A one-dimensional mixture of four Bose gases with contact repulsion

Spinless particles fill an infinite line, with ħ = 1, total density 1 and pair potentials λc δ(x − x′). We bound the ground-state energy per particle, E, at λ = 0.05, 0.1, 0.5 and 10.

Species | Density | Mass | c with A | c with B | c with C | c with D
A (boson) | 0.3 | 1 | 2 | 1 | 1 | 2
B (boson) | 0.5 | 1 | 1 | 6 | 4 | 4
C (boson) | 0.1 | 1 | 1 | 4 | 4 | 3
D (boson) | 0.1 | 1 | 2 | 4 | 3 | 4

Bounds on E and e(γ) are rounded outwards (lower ones down, upper ones up). Gaps come from the printed numbers.

A Lieb–Liniger gas of density n, inverse mass μ and coupling g has the energy density μn³e(γ)/2, with γ = g/(μn). Here e rises from γ at weak coupling to π²/3, and is enclosed from its integral equation, at the unrounded γ. The lowest state of any symmetry is bosonic, so this is a lower bound for any set of species that share μ and g. Split H into such pieces, where the μ's of those that hold a species add to at most its 1/mass, and the g's of those that hold a pair to at most its λc. The pieces' energies add to a lower bound.

λ | Piece | n | μ | g | γ | e(γ) ≥ | Energy
0.05 | ABCD | 1 | 0.25 | 0.05 | 0.200 | 0.1646 | 0.02058
0.05 | BCD | 0.7 | 0.34 | 0.1 | 0.420 | 0.3159 | 0.01842
0.05 | BC | 0.6 | 0.14 | 0.05 | 0.595 | 0.4230 | 0.00640
0.05 | BD | 0.6 | 0.14 | 0.05 | 0.595 | 0.4230 | 0.00640
0.05 | A | 0.3 | 0.75 | 0.05 | 0.222 | 0.1809 | 0.00183
0.05 | B | 0.5 | 0.13 | 0.05 | 0.769 | 0.5206 | 0.00423
So E ≥ 0.0578. Unused coupling: AD 0.05.
0.1 | ABCD | 1 | 0.26 | 0.1 | 0.385 | 0.2928 | 0.03806
0.1 | BCD | 0.7 | 0.34 | 0.2 | 0.840 | 0.5583 | 0.03255
0.1 | BC | 0.6 | 0.14 | 0.1 | 1.19 | 0.7290 | 0.01102
0.1 | BD | 0.6 | 0.14 | 0.1 | 1.19 | 0.7290 | 0.01102
0.1 | A | 0.3 | 0.74 | 0.1 | 0.450 | 0.3351 | 0.00335
0.1 | B | 0.5 | 0.12 | 0.1 | 1.67 | 0.9283 | 0.00696
So E ≥ 0.1029. Unused coupling: AD 0.1.
0.5 | ABCD | 1 | 0.32 | 0.5 | 1.56 | 0.8874 | 0.1420
0.5 | BCD | 0.7 | 0.37 | 1 | 3.86 | 1.555 | 0.0987
0.5 | AD | 0.4 | 0.21 | 0.14 | 1.67 | 0.9283 | 0.0062
0.5 | BC | 0.6 | 0.13 | 0.5 | 6.41 | 1.972 | 0.0277
0.5 | BD | 0.6 | 0.092 | 0.358 | 6.49 | 1.981 | 0.0197
0.5 | A | 0.3 | 0.47 | 0.36 | 2.55 | 1.227 | 0.0078
0.5 | B | 0.5 | 0.088 | 0.642 | 14.6 | 2.555 | 0.0141
0.5 | D | 0.1 | 0.008 | 0.002 | 2.50 | 1.211 | 5×10⁻⁶
So E ≥ 0.316. Unused coupling: AD 0.36, BD 0.142.
10 | ABCD | 1 | 1 | 10 | 10.0 | 2.310 | 1.1550
So E ≥ 1.155. Unused coupling: AA 10, AD 10, BB 50, BC 30, BD 30, CC 30, CD 20, DD 30.

From above, a group of species shares one Lieb–Liniger wavefunction, with μ averaged over its particles and g over its pairs. Groups that overlap are independent, and add the mean field λc n n′ for each two of their species. Separate domains divide the line; n is then the density inside one, and its energy is weighted by its share.

λ | Group | Domain (share) | n | μ | g | γ | e(γ) ≤ | Energy
0.05 | A | 1 (1) | 0.3 | 1 | 0.1 | 0.333 | 0.2589 | 0.00350
0.05 | BCD | 1 (1) | 0.7 | 1 | 61/245 | 0.356 | 0.2739 | 0.04697
Mean field adds 0.01200, so E ≤ 0.0625.
0.1 | A | 1 (1) | 0.3 | 1 | 0.2 | 0.667 | 0.4641 | 0.00627
0.1 | BCD | 1 (1) | 0.7 | 1 | 122/245 | 0.711 | 0.4891 | 0.08388
Mean field adds 0.02400, so E ≤ 0.1142.
0.5 | A | 1 (0.78) | 5/13 | 1 | 1 | 2.60 | 1.242 | 0.0276
0.5 | B | 1 (0.78) | 25/39 | 1 | 3 | 4.68 | 1.715 | 0.1762
0.5 | CD | 2 (0.22) | 10/11 | 1 | 1.75 | 1.93 | 1.024 | 0.0846
Mean field adds 0.0962, so E ≤ 0.385.
10 | AC | 1 (0.38) | 20/19 | 1 | 17.5 | 16.6 | 2.630 | 0.5828
10 | BD | 2 (0.62) | 30/31 | 1 | 485/9 | 55.7 | 3.067 | 0.8617
So E ≤ 1.445.

Method | λ = 0.05 | λ = 0.1 | λ = 0.5 | λ = 10
E ≥, pieces of one species (0.03 s per λ) | 0.0311 | 0.0536 | 0.142 | 0.244
E ≥, pieces of up to two species (0.1 s) | 0.0487 | 0.0867 | 0.251 | 0.642
E ≥, pieces of up to three species (0.2 s) | 0.0563 | 0.1000 | 0.300 | 0.885
E ≥, pieces of up to four species (0.2 s) | 0.0578 | 0.1029 | 0.316 | 1.155
E ≤, all independent | 0.0647 | 0.1207 | 0.478 | 6.945
E ≤, one group | 0.0654 | 0.1215 | 0.442 | 1.453
E ≤, all apart | 0.0846 | 0.1543 | 0.518 | 1.475
E ≤, best grouping | 0.0625 | 0.1142 | 0.385 | 1.445
best gap/upper bound | 7.5% | 9.9% | 18% | 20%